A metal ion with 17 nuclei, in a field

An electron spin 1/2 has H = 400 Sᶻ + Σ A S·I (model values, MHz) with 6 × ¹H (I = 1/2, A = 50), 1 × ¹⁹F (I = 1/2, A = 4), 1 × ³¹P (I = 1/2, A = 3), 4 × ¹H (I = 1/2, A = 2), 4 × ³¹P (I = 1/2, A = 1) and 1 × ⁵¹V (I = 7/2, A = −60). Bound the lowest energy E at M = Sᶻ + Σ Iᶻ = −5, 0 and 4.

Bounds are rounded outwards (lower ones down, upper ones up), and the pieces' minima and the coefficients in Hψ/ψ are rounded down. Gains and percentages come from the printed bounds.

A star of bonds has no sign problem, so by Perron–Frobenius each group's total spin K is maximal in the lowest state, K = (3, 1/2, 1/2, 2, 2, 7/2). Give each a piece A S·K + βSᶻ − μm, with m = Sᶻ + Kᶻ. These sum to H − μM if Σβ = 400 + 5μ, and then E ≥ μM + the sum of their minima. Their lower Breit–Rabi levels are −A/4 − μm − ½√(A²(K+½)² + 2Aβm + β²), or AK/2 ± β/2 − μm in the stretched states m = ±(K+½). With μ = 0, β = (354, 16, 12, 12, 6, 0) gives E ≥ −259.705 − 9.247 − 6.935 − 8.263 − 4.132 − 105.000 = −393.282 at every M.

Barta's bound is E ≥ min Hψ/ψ for any ψ > 0, with the off-diagonal elements made negative. View a group as 2K qubits with n up, and take ψ = Π zⁿ. To the diagonal energy, flip-flops add −Σ|A|z(2K − n)/2 with the electron up, and −Σ|A|n/(2z) with it down.

M = −5. The basis state Sᶻ = −1/2, Kᶻ = (3, 1/2, −1/2, −2, −2, −7/2) gives E ≤ −(400 + 50×3 + 4×1/2 − 3×1/2 − 2×2 − 1×2 + 60×7/2)/2 = −377.25. With μ = −2 the minima are:
  A = 50, β = 378, at m = 5/2: −12.5 + 5 − ½√(175² + 94500 + 378²) ≥ −266.348
  A = 4, β = 16, at m = 0: −1 − ½√(4² + 16²) ≥ −9.247
  A = 3, β = 4, at m = −1 (stretched): 0.75 − 2 − 2 ≥ −3.250
  A = 2, β = 6, at m = −5/2 (stretched): 2 − 3 − 5 ≥ −6.000
  A = 1, β = 1, at m = −5/2 (stretched): 1 − 0.5 − 5 ≥ −4.500
  A = −60, β = −15, at m = −4 (stretched): −105 + 7.5 − 8 ≥ −105.500
So E ≥ −266.348 − 9.247 − 3.250 − 6.000 − 4.500 − 105.500 + 10 = −384.845. With z = (2.9, 2.3, 1.1, 0.53, 0.21, 0.91), Hψ/ψ is at least:
  electron up, Σn = 6: −409.64 + 97.5n₁ + 6.6n₂ + 3.15n₃ + 1.53n₄ + 0.605n₅ − 2.7n₆, least at (0, 0, 0, 0, 0, 6): −425.84
  electron down, Σn = 7: −225.25 − 33.621n₁ − 2.87n₂ − 2.864n₃ − 2.887n₄ − 2.881n₅ − 2.968n₆, least at (6, 0, 0, 0, 0, 1): −429.944
So E ≥ −429.944 by Barta. Diagonalizing 524 states certifies [−383.4060, −383.4059], with ⟨Kᶻ⟩ ≈ (2.96, 0.50, −0.50, −2.00, −2.00, −3.47).

M = 0. The basis state Sᶻ = −1/2, Kᶻ = (3, 1/2, 1/2, 2, −2, −7/2) gives E ≤ −(400 + 50×3 + 4×1/2 + 3×1/2 + 2×2 − 1×2 + 60×7/2)/2 = −382.75. With μ = −0.8 the minima are:
  A = 50, β = 357, at m = 5/2: −12.5 + 2 − ½√(175² + 89250 + 357²) ≥ −259.159
  A = 4, β = 16, at m = 0: −1 − ½√(4² + 16²) ≥ −9.247
  A = 3, β = 12, at m = 0: −0.75 − ½√(3² + 12²) ≥ −6.935
  A = 2, β = 12, at m = 3/2: −0.5 + 1.2 − ½√(5² + 72 + 12²) ≥ −7.063
  A = 1, β = 5, at m = −5/2 (stretched): 1 − 2.5 − 2 ≥ −3.500
  A = −60, β = −6, at m = −4 (stretched): −105 + 3 − 3.2 ≥ −105.200
So E ≥ −259.159 − 9.247 − 6.935 − 7.063 − 3.500 − 105.200 = −391.104. With z = (2.9, 2.9, 2.9, 2.9, 1, 1), Hψ/ψ is at least:
  electron up, Σn = 11: −443.5 + 97.5n₁ + 7.8n₂ + 5.85n₃ + 3.9n₄ + n₅, least at (0, 0, 0, 0, 4, 7): −439.5
  electron down, Σn = 12: −225.25 − 33.621n₁ − 2.69n₂ − 2.018n₃ − 1.345n₄ − n₅, least at (6, 1, 1, 4, 0, 0): −437.064
So E ≥ −439.5 by Barta. Diagonalizing 1142 states certifies [−388.8043, −388.8042], with ⟨Kᶻ⟩ ≈ (2.97, 0.50, 0.50, 2.00, −2.00, −3.48).

M = 4. The basis state Sᶻ = −1/2, Kᶻ = (3, 1/2, 1/2, 2, 2, −7/2) gives E ≤ −(400 + 50×3 + 4×1/2 + 3×1/2 + 2×2 + 1×2 + 60×7/2)/2 = −384.75. With μ = 0 the minima are:
  A = 50, β = 354, at m = 5/2: −12.5 − ½√(175² + 88500 + 354²) ≥ −259.705
  A = 4, β = 16, at m = 0: −1 − ½√(4² + 16²) ≥ −9.247
  A = 3, β = 12, at m = 0: −0.75 − ½√(3² + 12²) ≥ −6.935
  A = 2, β = 12, at m = 3/2: −0.5 − ½√(5² + 72 + 12²) ≥ −8.263
  A = 1, β = 6, at m = 3/2: −0.25 − ½√(2.5² + 18 + 6²) ≥ −4.132
  A = −60, β = 0, at m = −4 (stretched): −105 + 0 ≥ −105.000
So E ≥ −259.705 − 9.247 − 6.935 − 8.263 − 4.132 − 105.000 = −393.282. With z = (2.96, 3.25, 4.66, 7.5, 16, 1), Hψ/ψ is at least:
  electron up, Σn = 15: −504.24 + 99n₁ + 8.5n₂ + 8.49n₃ + 8.5n₄ + 8.5n₅, least at (0, 1, 1, 4, 2, 7): −436.25
  electron down, Σn = 16: −225.25 − 33.446n₁ − 2.616n₂ − 1.822n₃ − 1.134n₄ − 0.532n₅, least at (6, 1, 1, 4, 4, 0): −437.028
So E ≥ −437.028 by Barta. Diagonalizing 699 states certifies [−390.7665, −390.7664], with ⟨Kᶻ⟩ ≈ (2.97, 0.50, 0.50, 2.00, 2.00, −3.48).

Each bound's distance from the upper end of E's enclosure, relative to that end's gain below the basis state. The last two bounds optimize a log ψ that is quadratic in the n's:
M | gain | pieces | Barta | quadratic, lower | quadratic, upper
−5 | 6.1559 | 23% | 756% | −383.74 (5.4%) | −383.4050 (0.015%)
0 | 6.0542 | 38% | 837% | −389.33 (8.7%) | −388.8034 (0.013%)
4 | 6.0164 | 42% | 769% | −390.94 (2.9%) | −390.7656 (0.013%)